LiH₆⁸⁺ as a centred hexagon: a lower bound from the local energy of a combination of Slater functions

An electron moves around these fixed nuclei, with positions (x, y, z) in bohr:
  1: charge 3 at (0, 0, 0)
  2: charge 1 at (0.6, 0, 0)
  3: charge 1 at (0.3, 0.52, 0)
  4: charge 1 at (−0.3, 0.52, 0)
  5: charge 1 at (−0.6, 0, 0)
  6: charge 1 at (−0.3, −0.52, 0)
  7: charge 1 at (0.3, −0.52, 0)
E is the ground-state energy. In atomic units, without the constant repulsion between the nuclei, H = −∇²/2 + V, where V is the sum over the nuclei of −(charge)/(distance from the nucleus). Write Δ for ∇².
A variational calculation with many Gaussians gives E ≈ −14.086 (computed). The task is to prove a lower bound without a basis set.

Terms that are alike share a coefficient, and are written as sums:
  Σ is over all the nuclei
  Σ_A is over nucleus 1
  Σ_B is over nuclei 2, 3, 4, 5, 6 and 7
  Σ_K is over the pairs (1, 2), (1, 3), (1, 4), (1, 5), (1, 6) and (1, 7), 0.60 apart
  Σ_L is over the pairs (2, 3), (2, 7), (3, 4), (4, 5), (5, 6) and (6, 7), 0.60 apart
  Σ_T is over the triples (1, 2, 3), (1, 2, 7), (1, 3, 4), (1, 4, 5), (1, 5, 6) and (1, 6, 7)
Inside a sum, a, b and d are the electron's distances from the first, second and third nucleus. So |∇a| = 1 and Δa = 2/a, and c = ∇a·∇b is the cosine of the angle between the directions to the two nuclei. Also r² = x² + y² + z².

For a positive function P, which may have cusps but no kink across a surface, the local energy of φ = P is
  W = Hφ/φ = V − ΔP/(2P).
For any state ψ, integration by parts gives ⟨ψ|H − W|ψ⟩ = ∫|∇ψ − ψ∇φ/φ|²/2 ≥ 0, so E ≥ inf W (Barta's inequality). If P is a linear combination of fixed functions, W ≥ a given bound is one linear constraint on the coefficients for each point, so the best bound comes from linear programs, and needs no integrals. Only a few constraints are active. Adding a multiple of f to P changes W at the rate ((V − W)f − Δf/2)/P. The sum of these rates, weighted by the active constraints' Lagrange multipliers, is the rate at which the best bound starts to change, so it gives the coefficient's sign. The exception is an f that outgrows P far away, as a negative coefficient would then make P negative. Limits are for ε → 0⁺. Where W diverges, the constraint is that its leading coefficient is not negative, and the rates are those of that coefficient. The rates use the printed coefficients. Multipliers and optimized values are only computed. The multipliers add up to 1, apart from those where W diverges, and negligible ones are left out. “Proved” means that P > 0 and W ≥ the bound were verified for all configurations by interval arithmetic on boxes, with 1/r as a coordinate far away, and with each pole bounded through its coefficient. Proved bounds are rounded down, and the gaps and their percentages come from the bounds and E as printed.

Far away, W tends to −k²/2 if P falls off as exp(−kr), so the bound can only approach E if k ≤ √(−2E) ≈ 5.31. Start with equal orbitals on all the nuclei, P = Σ(exp(−4.8a)). At a nucleus, W has a pole with coefficient 4.8/P minus the charge. For one nucleus of each kind:
  nucleus 1: P ≈ 1.336, coefficient 0.593
  nucleus 2: P ≈ 1.185, coefficient 3.051
No pole is negative, and E ≥ −20.1 is proved, which leaves a gap of 6.0 to the computed E. W is lowest at (0, 0.21, 0), 0.21 from nucleus 1, which is constraint (1).

Each new term comes from a scan of simple ones, with exponents and constants sized from the variational calculation. Every candidate in turn is added, with all the coefficients roughly optimized, and is set aside if that fails or makes them very large. One of the rest is picked by how close its bound comes to the computed E, with a penalty for a long formula. The other candidates shown are sampled afterwards, favouring those that gain, but leaving out any that beat it or nearly tie. Pairs of the candidates shown are tried too, though some may be skipped. A pair is kept only if it looks clearly better than those tried that include the term picked and have no tiny coefficient. The search also tries dropping a term that it added earlier. These tries are reported only when they are adopted.

Round 1. About 70 candidates are tried for a term βf, including these:
  f = Σ_L(exp(−2.4a − 4.8b) + exp(−4.8a − 2.4b)), Δf = Σ_L((−4.8/a − 9.6/b + 5.76(5 + 4c)) exp(−2.4a − 4.8b) + (−9.6/a − 4.8/b + 5.76(5 + 4c)) exp(−4.8a − 2.4b)).
  f = Σ_L((a − b) exp(−4.8a) + (b − a) exp(−4.8b)), Δf = Σ_L((2/a − 2/b − 19.2 + 9.6b/a + 23.04a − 23.04b + 9.6c) exp(−4.8a) + (−2/a + 2/b − 19.2 + 9.6a/b − 23.04a + 23.04b + 9.6c) exp(−4.8b)).
  f = Σ_B(exp(−4.8a)), Δf = Σ_B((23.04 − 9.6/a) exp(−4.8a)).
  f = Σ_K(exp(−3.84a − 0.96b)), Δf = Σ_K((−7.68/a − 1.92/b + 0.9216(17 + 8c)) exp(−3.84a − 0.96b)).
  f = Σ_A(a exp(−4.8a)), Δf = Σ_A((2/a − 19.2 + 23.04a) exp(−4.8a)). It outgrows P far away, so β ≥ 0.
With all the coefficients optimized again:
  f | rate at (1) | best β | bound
  Σ_L(exp(−2.4a − 4.8b) + exp(−4.8a − 2.4b)) | −2.1 | −0.51 | −19.3
  Σ_L((a − b) exp(−4.8a) + (b − a) exp(−4.8b)) | 3.2 | 0.56 | −18.4
  Σ_B(exp(−4.8a)) | −3.3 | −0.85 | −17.6
  Σ_K(exp(−3.84a − 0.96b)) | 14 | 2.7 | −16.0
  Σ_A(a exp(−4.8a)) | 0.71 | 0.71 | −19.7
Keep Σ_K(exp(−3.84a − 0.96b)), so that P = Σ(exp(−4.8a)) + β Σ_K(exp(−3.84a − 0.96b)).
With β = 3, E ≥ −16.02 is proved, which leaves a gap of 1.9.
At the optimum, the active constraint is:
  (1) (0.38, 0.22, 0), 0.31 from nuclei 2 and 3: multiplier 1

Round 2. About 70 candidates are tried for a term γf, including these:
  f = Σ_K((a² − b²) exp(−6a)), Δf = Σ_K((−36a + 12b²/a + 36a² − 36b² + 24bc) exp(−6a)).
  f = exp(−4.8√(0.5 + r²)), Δf = (23.04r²/(0.5 + r²) + 4.8r²/((0.5 + r²)√(0.5 + r²)) − 14.4/√(0.5 + r²)) exp(−4.8√(0.5 + r²)).
  f = Σ_B(a exp(−6a)), Δf = Σ_B((2/a − 24 + 36a) exp(−6a)).
  f = Σ_A(a² exp(−6a)), Δf = Σ_A((6 − 36a + 36a²) exp(−6a)).
  f = Σ_A(exp(−4.8a)/(1 + a)), Δf = Σ_A((−9.6/(a(1 + a)) + 23.04/(1 + a) − 2/(a(1 + a)²) + 9.6/(1 + a)² + 2/(1 + a)³) exp(−4.8a)).
  f = Σ_B(a exp(−15a)), Δf = Σ_B((2/a − 60 + 225a) exp(−15a)).
With all the coefficients optimized again:
  f | rate at (1) | best γ | bound
  Σ_K((a² − b²) exp(−6a)) | 0.40 | 1.5 | −15.40
  exp(−4.8√(0.5 + r²)) | 0.020 | 78 | −14.98
  Σ_B(a exp(−6a)) | 0.27 | 2.6 | −15.57
  Σ_A(a² exp(−6a)) | 0.031 | 60 | −14.94
  Σ_A(exp(−4.8a)/(1 + a)) | −0.16 | −3.7 | −15.42
  Σ_B(a exp(−15a)) | −0.069 | −5.4 | −15.67
Keep Σ_A(a² exp(−6a)), so that P = Σ(exp(−4.8a)) + β Σ_K(exp(−3.84a − 0.96b)) + γ Σ_A(a² exp(−6a)).
With γ = 60 and β = 4.2, E ≥ −14.95 is proved, which leaves a gap of 0.86.
At the optimum, the active constraints are:
  (1) (0, 0.5, 0), 0.30 from nuclei 3 and 4: multiplier 0.77
  (2) (0, 0, 0.15), 0.15 from nucleus 1: multiplier 0.23

Round 3. About 70 candidates are tried for a term δf, including these:
  f = Σ_A(a³ exp(−4.8a)), Δf = Σ_A((12a − 38.4a² + 23.04a³) exp(−4.8a)). It outgrows P far away, so δ ≥ 0.
  f = Σ_L(b² exp(−4.8a) + a² exp(−4.8b)), Δf = Σ_L((6 − 9.6b²/a + 23.04b² − 19.2bc) exp(−4.8a) + (6 − 9.6a²/b + 23.04a² − 19.2ac) exp(−4.8b)). It outgrows P far away, so δ ≥ 0.
  f = exp(−6√(0.2 + r²)), Δf = (36r²/(0.2 + r²) + 6r²/((0.2 + r²)√(0.2 + r²)) − 18/√(0.2 + r²)) exp(−6√(0.2 + r²)).
  f = Σ_A(a exp(−15a)), Δf = Σ_A((2/a − 60 + 225a) exp(−15a)).
  f = Σ_L(exp(−3a − 3b)), Δf = Σ_L((−6/a − 6/b + 18 + 18c) exp(−3a − 3b)).
  f = Σ_T(exp(−1.6a − 1.6b − 1.6d)).
With all the coefficients optimized again:
  f | rates at (1), (2) | weighted sum | best δ | bound
  Σ_A(a³ exp(−4.8a)) | 0.0025, −0.030 | −0.0050 | no gain (meaning under about 1% of what is left to gain)
  Σ_L(b² exp(−4.8a) + a² exp(−4.8b)) | −0.35, −0.47 | −0.38 | no gain
  exp(−6√(0.2 + r²)) | −0.0065, 0.012 | −0.0022 | −9.4 | −14.92
  Σ_A(a exp(−15a)) | −0.0049, 0.049 | 0.0075 | 14 | −14.86
  Σ_L(exp(−3a − 3b)) | 0.75, −0.30 | 0.51 | 7.0 | −14.52
  Σ_T(exp(−1.6a − 1.6b − 1.6d)) | 0.51, −0.38 | 0.31 | 4.0 | −14.48
Keep Σ_T(exp(−1.6a − 1.6b − 1.6d)), so that P = Σ(exp(−4.8a)) + β Σ_K(exp(−3.84a − 0.96b)) + γ Σ_A(a² exp(−6a)) + δ Σ_T(exp(−1.6a − 1.6b − 1.6d)).
With δ = 4, γ = 70 and β = 8.8, E ≥ −14.49 is proved, which leaves a gap of 0.40.
At the optimum, the active constraints are:
  (1) (0, 0, 0.23), 0.23 from nucleus 1: multiplier 0.58
  (2) (0.49, 0, 0.19), 0.22 from nucleus 2: multiplier 0.42

Round 4. So far k = 4.8. Try other values in P = Σ(exp(−ka)) + β Σ_K(exp(−0.8ka − 0.2kb)) + γ Σ_A(a² exp(−6a)) + δ Σ_T(exp(−ka/3 − kb/3 − kd/3)), with k/3 rounded up to two digits, optimizing the coefficients for each:
  k = 3.8: −15.30
  k = 4.2: −14.50
  k = 4.6: set aside (meaning that the optimization failed, or made a coefficient far larger)
  k = 4.8: −14.48
  k = 4.9: set aside
  k = 5.3: −15.38
So k stays at 4.8.

Round 5. About 70 candidates are tried for a term ηf, including these:
  f = Σ_A(a exp(−4.8a)). It outgrows P far away, so η ≥ 0.
  f = Σ_K(exp(−4.8a)/(0.3 + b)), Δf = Σ_K((−9.6/(a(0.3 + b)) + 23.04/(0.3 + b) − 2/(b(0.3 + b)²) + 9.6c/(0.3 + b)² + 2/(0.3 + b)³) exp(−4.8a)).
  f = Σ_K(a exp(−4.8b)), Δf = Σ_K((2/a − 9.6a/b + 23.04a − 9.6c) exp(−4.8b)). It outgrows P far away, so η ≥ 0.
  f = Σ_L(exp(−7.5a − 7.5b)), Δf = Σ_L((−15/a − 15/b + 112.5(1 + c)) exp(−7.5a − 7.5b)).
  f = Σ_L((a + b)² exp(−2.4a − 2.4b)), Δf = Σ_L((4(a + b)/a − 4.8(a + b)²/a + 4(a + b)/b − 4.8(a + b)²/b + 4(1 + c) − 19.2(1 + c)(a + b) + 11.52(1 + c)(a + b)²) exp(−2.4a − 2.4b)). It outgrows P far away, so η ≥ 0.
With all the coefficients optimized again:
  f | rates at (1), (2) | weighted sum | best η | bound
  Σ_A(a exp(−4.8a)) | 0.017, 0.0062 | 0.012 | 18 | −14.31
  Σ_K(exp(−4.8a)/(0.3 + b)) | 0.021, −0.35 | −0.13 | −2.1 | −14.26
  Σ_K(a exp(−4.8b)) | −0.096, 0.028 | −0.044 | no gain
  Σ_L(exp(−7.5a − 7.5b)) | −0.0018, −0.014 | −0.0069 | no gain
  Σ_L((a + b)² exp(−2.4a − 2.4b)) | −0.13, 0.0020 | −0.075 | no gain
Keep Σ_K(exp(−4.8a)/(0.3 + b)), so that P = Σ(exp(−4.8a)) + β Σ_K(exp(−3.84a − 0.96b)) + γ Σ_A(a² exp(−6a)) + δ Σ_T(exp(−1.6a − 1.6b − 1.6d)) + η Σ_K(exp(−4.8a)/(0.3 + b)).
With η = −2, δ = 5.4, γ = 19 and β = 10.9, E ≥ −14.261 is proved, which leaves a gap of 0.18.
At the optimum, the active constraints are:
  (1) (0, 0, 0.33), 0.33 from nucleus 1: multiplier 0.5
  (2) (0.44, 0, 0), 0.16 from nucleus 2: multiplier 0.34
  (3) (0, 0, 0.12), 0.12 from nucleus 1: multiplier 0.16

Round 6. About 60 candidates are tried for a term ζf, including these:
  f = Σ_L(exp(−2.4a − 4.8b) + exp(−4.8a − 2.4b)).
  f = Σ_K(exp(−4.8b)/(1 + a)), Δf = Σ_K((−9.6/(b(1 + a)) + 23.04/(1 + a) − 2/(a(1 + a)²) + 9.6c/(1 + a)² + 2/(1 + a)³) exp(−4.8b)).
  f = Σ_B(a² exp(−15a)), Δf = Σ_B((6 − 90a + 225a²) exp(−15a)).
  f = z² exp(−6√(0.2 + r²)), Δf = (2 + 36r²z²/(0.2 + r²) + 6r²z²/((0.2 + r²)√(0.2 + r²)) − 42z²/√(0.2 + r²)) exp(−6√(0.2 + r²)).
  f = Σ_K(exp(−4.8a − 2.4b)), Δf = Σ_K((−9.6/a − 4.8/b + 5.76(5 + 4c)) exp(−4.8a − 2.4b)).
With all the coefficients optimized again:
  f | rates at (1), (2), (3) | weighted sum | best ζ | bound
  Σ_L(exp(−2.4a − 4.8b) + exp(−4.8a − 2.4b)) | −0.13, 0.55, −0.21 | 0.088 | 0.48 | −14.234
  Σ_K(exp(−4.8b)/(1 + a)) | −0.14, 0.52, −0.26 | 0.065 | 1.8 | −14.222
  Σ_B(a² exp(−15a)) | −0.00056, 0.012, −0.00077 | 0.0037 | 9.8 | −14.227
  z² exp(−6√(0.2 + r²)) | 0.0066, −0.0028, −0.0020 | 0.0020 | 76 | −14.220
  Σ_K(exp(−4.8a − 2.4b)) | −0.132, 0.0345, 0.257 | −0.013 | −6.9 | −14.197
Keep Σ_K(exp(−4.8a − 2.4b)), so that P = Σ(exp(−4.8a)) + β Σ_K(exp(−3.84a − 0.96b)) + γ Σ_A(a² exp(−6a)) + δ Σ_T(exp(−1.6a − 1.6b − 1.6d)) + η Σ_K(exp(−4.8a)/(0.3 + b)) + ζ Σ_K(exp(−4.8a − 2.4b)).
With ζ = −7, η = −1, δ = 11.4, γ = 23 and β = 16.07, E ≥ −14.198 is proved, which leaves a gap of 0.11.

In all, P = Σ(exp(−4.8a)) + 16.07 Σ_K(exp(−3.84a − 0.96b)) + 23 Σ_A(a² exp(−6a)) + 11.4 Σ_T(exp(−1.6a − 1.6b − 1.6d)) − Σ_K(exp(−4.8a)/(0.3 + b)) − 7 Σ_K(exp(−4.8a − 2.4b))
gives E ≥ −14.198. The gap is 0.80% of the binding energy, −E.